The best order of 8 unequal ions in a linear harmonic trap

8 classical particles move on the x axis: 4 of kind A (charge q = 1, trap energy 0.5x²) and 4 of kind B (charge q = 1, trap energy x²). A pair at distance r adds qq′/r. Find the order in the ground state, and enclose its energy E₀.

Bounds, including the cost of other orders, are rounded outwards (lower ones down, upper ones up), and the closest rival's energy down and its slack up. Percentages come from the printed bounds.

Clusters first. Write each trap energy as kx²/2. The k total 12, so Lagrange's identity bounds the trap energy below by Σ_pairs kk′r²/24, and each pair can be minimized alone.
pair | number | energy | best r | minimum
AA | 6 | (1/24)r² + 1/r | 2.289 | 0.6552
AB | 16 | (1/12)r² + 1/r | 1.817 | 0.8255
BB | 6 | (1/6)r² + 1/r | 1.442 | 1.0400
So E₀ ≥ 23.37. The sum of a triple's three such pair energies has the minimum (certified as below) AAA 2.193 (×4), ABA 2.414 (×24), ABB 2.899 (×24), BBB 3.481 (×4). Each pair lies in 6 triples, and dividing the total by 6 gives E₀ ≥ 25.03. The 70 clusters of 4, divided by 15, give 26.52. The 56 clusters of 5, divided by 20, give 27.83.

In a fixed order each pair energy is convex in x′ − x, so it lies above its tangent at trial positions, a constant force qq′/r². The particles then decouple. With G the net force on one from the others, minimizing kx²/2 − Gx gives E ≥ E_trial − Σ (kx − G)²/(2k) for that whole order. Take AABBBBAA at −2.4, −1.6, −0.9, −0.3, 0.3, 0.9, 1.6, 2.4. For each later particle, a row gives the distance, the pair energy and the force on that particle.
A₁ | 0.8, 1.25, 1.563 | 1.5, 0.667, 0.444 | 2.1, 0.476, 0.227 | 2.7, 0.37, 0.137 | 3.3, 0.303, 0.092 | 4, 0.25, 0.063 | 4.8, 0.208, 0.043
A₂ | 0.7, 1.429, 2.041 | 1.3, 0.769, 0.592 | 1.9, 0.526, 0.277 | 2.5, 0.4, 0.16 | 3.2, 0.313, 0.098 | 4, 0.25, 0.063
B₃ | 0.6, 1.667, 2.778 | 1.2, 0.833, 0.694 | 1.8, 0.556, 0.309 | 2.5, 0.4, 0.16 | 3.3, 0.303, 0.092
B₄ | 0.6, 1.667, 2.778 | 1.2, 0.833, 0.694 | 1.9, 0.526, 0.277 | 2.7, 0.37, 0.137
B₅ | 0.6, 1.667, 2.778 | 1.3, 0.769, 0.592 | 2.1, 0.476, 0.227
B₆ | 0.7, 1.429, 2.041 | 1.5, 0.667, 0.444
A₇ | 0.8, 1.25, 1.563
particle | G | kx | slack
A₁ | −2.569 | −2.4 | 0.014
A₂ | −1.668 | −1.6 | 0.0023
B₃ | −1.548 | −1.8 | 0.016
B₄ | −0.289 | −0.6 | 0.024
B₅ | 0.289 | 0.6 | 0.024
B₆ | 1.548 | 1.8 | 0.016
A₇ | 1.668 | 1.6 | 0.0023
A₈ | 2.569 | 2.4 | 0.014
The rows' pair energies sum to 3.524 + 3.687 + 3.759 + 3.396 + 2.912 + 2.096 + 1.25, and the trap adds 10.120. The minimum for AABBBBAA is therefore in [30.63, 30.75].

trial for AABBBBAA | lower | upper | gap/E₀
equal spacing 0.7 from −2.45, matched to the equilibrium | 28.6 | 31.2 | 8.5%
equilibrium rounded to 0.1 | 30.63 | 30.75 | 0.39%
equilibrium rounded to 0.01 | 30.7263 | 30.7306 | 0.014%
equilibrium rounded to 0.001 | 30.72978 | 30.73000 | 0.00072%
Measured from the final upper bound, the cluster bounds leave 24%, 19%, 14% and 9.4%.

The closest rival, AAABBBBA, taken at −2.59, −1.79, −1.11, −0.47, 0.11, 0.68, 1.31, 2.22, has the unbalanced forces 0.009, 0.009, 0.043, −0.005, −0.158, 0.102, 0.043, −0.032, so it can't go below its energy less its slack, 31.295 − 0.011 = 31.284. Certifying all 38 orders (up to reflection) at their equilibria, in interval arithmetic, took 0.08 s. The table has the lowest 14 and the highest two.
rank | order | spacings | E, at least
1 | AABBBBAA | 0.82, 0.72, 0.60, 0.58, 0.60, 0.72, 0.82 | 30.72998
2 | AAABBBBA | 0.80, 0.68, 0.64, 0.58, 0.58, 0.63, 0.90 | 31.295
3 | AABBBABA | 0.82, 0.72, 0.59, 0.57, 0.60, 0.60, 0.88 | 31.510
4 | AABABBBA | 0.81, 0.71, 0.57, 0.57, 0.57, 0.63, 0.90 | 31.74
5 | AABBABBA | 0.82, 0.72, 0.59, 0.56, 0.56, 0.62, 0.89 | 31.80
6 | ABABBABA | 0.88, 0.59, 0.59, 0.57, 0.59, 0.59, 0.88 | 32.30
7 | AAABBBAB | 0.80, 0.68, 0.63, 0.57, 0.57, 0.64, 0.63 | 32.53
8 | ABAABBBA | 0.87, 0.58, 0.58, 0.56, 0.57, 0.62, 0.90 | 32.57
9 | ABABABBA | 0.87, 0.59, 0.59, 0.56, 0.56, 0.62, 0.89 | 32.62
10 | AABBBAAB | 0.82, 0.72, 0.59, 0.57, 0.59, 0.61, 0.61 | 32.80
11 | ABBAABBA | 0.89, 0.61, 0.55, 0.55, 0.55, 0.61, 0.89 | 32.95
12 | AABABBAB | 0.81, 0.71, 0.57, 0.57, 0.57, 0.63, 0.63 | 33.00
13 | AAAABBBB | 0.78, 0.66, 0.61, 0.58, 0.56, 0.59, 0.68 | 33.07
14 | AABBABAB | 0.82, 0.71, 0.58, 0.56, 0.56, 0.63, 0.62 | 33.08
37 | BABAAABB | 0.61, 0.62, 0.54, 0.54, 0.55, 0.54, 0.64 | 36.19
38 | BBAAAABB | 0.64, 0.54, 0.54, 0.54, 0.54, 0.54, 0.64 | 36.83
The first equilibrium's energy is at most 30.72999. So 30.72998 ≤ E₀ ≤ 30.72999, and the ground state is AABBBBAA. Any inequivalent order costs at least 0.56 more, about 1.8% of E₀.